Lower bounds from spin-reflection positivity for an acyclic C₁₀H₁₂ non-Kekulé diradical in the Pariser–Parr–Pople model

The molecule is C₁₀H₁₂, with the SMILES [CH2]C(=C)C=CC(=C)C([CH2])=C. Its 10 carbons, numbered in that order, have one π orbital each, and the nine bonds are 1–2–3, 4–5–6–7, 8–9, 2–4, 6–8 and 8–10. The Hamiltonian is H = −t Σ hᵢⱼ + U Σ nᵢ↑nᵢ↓ + Σ Vᵢⱼ(nᵢ − 1)(nⱼ − 1), where hᵢⱼ = Σσ (c†ᵢσ cⱼσ + h.c.) hops along a bond. Here t = 2.4 eV and U = 11.13 eV. The geometry is idealized as flat, with bonds of 1.4 Å and 120° angles; 1–2–4–5, 2–4–5–6, 4–5–6–8 and 5–6–8–9 are trans. The last sum has each pair of atoms once. At r Å apart, Vᵢⱼ is the Mataga–Nishimoto form U/(1 + Ur/14.4) rounded to 0.01 eV, which at the shortest distances gives 5.35 eV at 1.40 Å, 3.87 eV at 2.425 Å and 3.52 eV at 2.80 Å.

E(M) is the lowest energy of this finite lattice model with 10 π electrons and Sᶻ = M, that is, with total spin at least M. We certify these energies and the spin gap.

Bounds are rounded outwards (lower ones down, upper ones up), unless marked ≈. Differences and percentages come from the printed numbers, and errors marked < are rounded up.

Atoms 1, 3, 4, 6, 9 and 10 form one sublattice, against four in the other, and we start from half the difference, M = 1. Exchange particles and holes for the down spins, with a sign on one sublattice. A state becomes a 210×210 matrix W, indexed by the occupations a of six up electrons and b of six down holes. H acts as L(W) = TW + WT + D∘W, where T is the spinless hopping, ∘ multiplies entries, and D(a, b) = ½Σᵢⱼ Vᵢⱼ(aᵢ − bᵢ)(aⱼ − bⱼ) with Vᵢᵢ = 11.13 eV. Moving one electron from atom 1 to 2 costs D = 11.13 − 5.35 = 5.78 eV. The matrix V has no eigenvalue below 4.59 eV, so the cross term −a·Vb is minus a Gram matrix.

Replacing a Hermitian W by |W| can't raise that term and changes no other, so some lowest state has W₀ ⪰ 0 (Lieb). If W ≻ 0 and L(W) ⪰ eW, then E(1) tr(W₀W) = tr(W₀L(W)) ≥ e tr(W₀W). This matrix form of Barta's bound needs only 210×210 factorizations for 44,100 amplitudes. The Hückel levels are ±5.056, ±4.252, ±2.607, ±1.184 and 0 (twice) eV. W = 1 has L(W) = 2T, so the lowest six give e ≈ 2×(−13.099) = −26.198 eV. The best determinant found gives −14.17295 eV and a converged Lanczos vector −15.73535 eV. Errors below are measured from the latter, as shares of the correlation energy between the two, 1.56240 eV.

The matrix exp(−βT) is a projected spin-density-wave state, and multiplying its entries by exp(−gD), a Jastrow factor, keeps it positive (β and g are in 1/eV). With tr W² = 1 and δ = 10⁻⁷ added to the diagonal, the largest e and the Rayleigh quotient bracket E(1) (a dash is below −100):

β | g = 0 | g = 0.02 | g = 0.05 | g = 0.07 | g = 0.1
0.15 | [−19.0, −11.4] | [−19.5, −10.7] | [−20.2, −9.6] | [−20.7, −8.9] | [−21.4, −7.8]
0.3 | [−57, −14.1] | [−22.6, −14.1] | [−17.5, −13.6] | [−18.0, −13.1] | [−18.8, −12.1]
0.4 | [–, −14.2] | [−48, −14.5] | [−17.3, −14.6] | [−17.1, −14.3] | [−17.9, −13.6]
0.7 | [–, −13.5] | [–, −14.3] | [−32, −15.08] | [−20.5, −15.25] | [−17.3, −15.06]
1.5 | [–, −12.6] | [–, −13.6] | [−54, −14.80] | [−38, −15.22] | [−30, −15.36]
3 | [–, −12.3] | [–, −13.4] | [−73, −14.6] | [−55, −15.11] | [−52, −15.32]

The best lower bound here, at β = 0.4 and g = 0.07, errs by 87%, and the best upper bound, at β = 1.5 and g = 0.1, by 24%. The latter state's own lower bound is worse than that of W = 1. Lanczos vectors grown from W = 1 needn't be positive, so δ is tuned for their lower bounds.

steps | least eigenvalue of W | δ | E(1) ≥ | error | E(1) ≤ | error
4 | −0.03 | 0.1 | −19.18 | 220% | −13.444 | 147%
8 | −0.009 | 0.1 | −17.87 | 137% | −15.304 | 28%
12 | −0.01 | 0.1 | −21.02 | 338% | −15.659 | 4.9%
16 | −0.005 | 0.03 | −21.28 | 355% | −15.7298 | 0.36%
24 | −10⁻⁴ | 0.001 | −16.42 | 44% | −15.73529 | 0.0038%
32 | −4×10⁻⁶ | 3×10⁻⁵ | −15.833 | 6.3% | −15.73535 | <0.0007%

After 95 Lanczos steps, W's eigenvalues begin 0.858, 0.269, 0.205, 0.199 and 0.184. With δ = 10⁻⁹ it proves −15.73536 ≤ E(1) ≤ −15.73535 eV, in 0.4 s. Other sectors go the same way.

M | size of W | free electrons | E(M) ≥ | E(M) ≤ | E(M) − E(M − 1)
0 | 252 | −26.198 | −15.7354 | −15.7353 | –
1 | 210 | −26.198 | −15.7354 | −15.7353 | [−0.0001, 0.0001]
2 | 120 | −23.830 | −14.3875 | −14.3874 | [1.3478, 1.3480]
3 | 45 | −18.616 | −11.2862 | −11.2861 | [3.1012, 3.1014]
4 | 10 | −10.112 | −5.9861 | −5.9860 | [5.3000, 5.3002]
5 | 1 | 0.000 | 0.0000 | 0.0000 | [5.9860, 5.9861]

So E(1) belongs to a triplet, no state lies more than 0.0001 eV below it, and the lowest state of higher spin is 1.3478 to 1.3480 eV above it, against 2.368 eV for free electrons.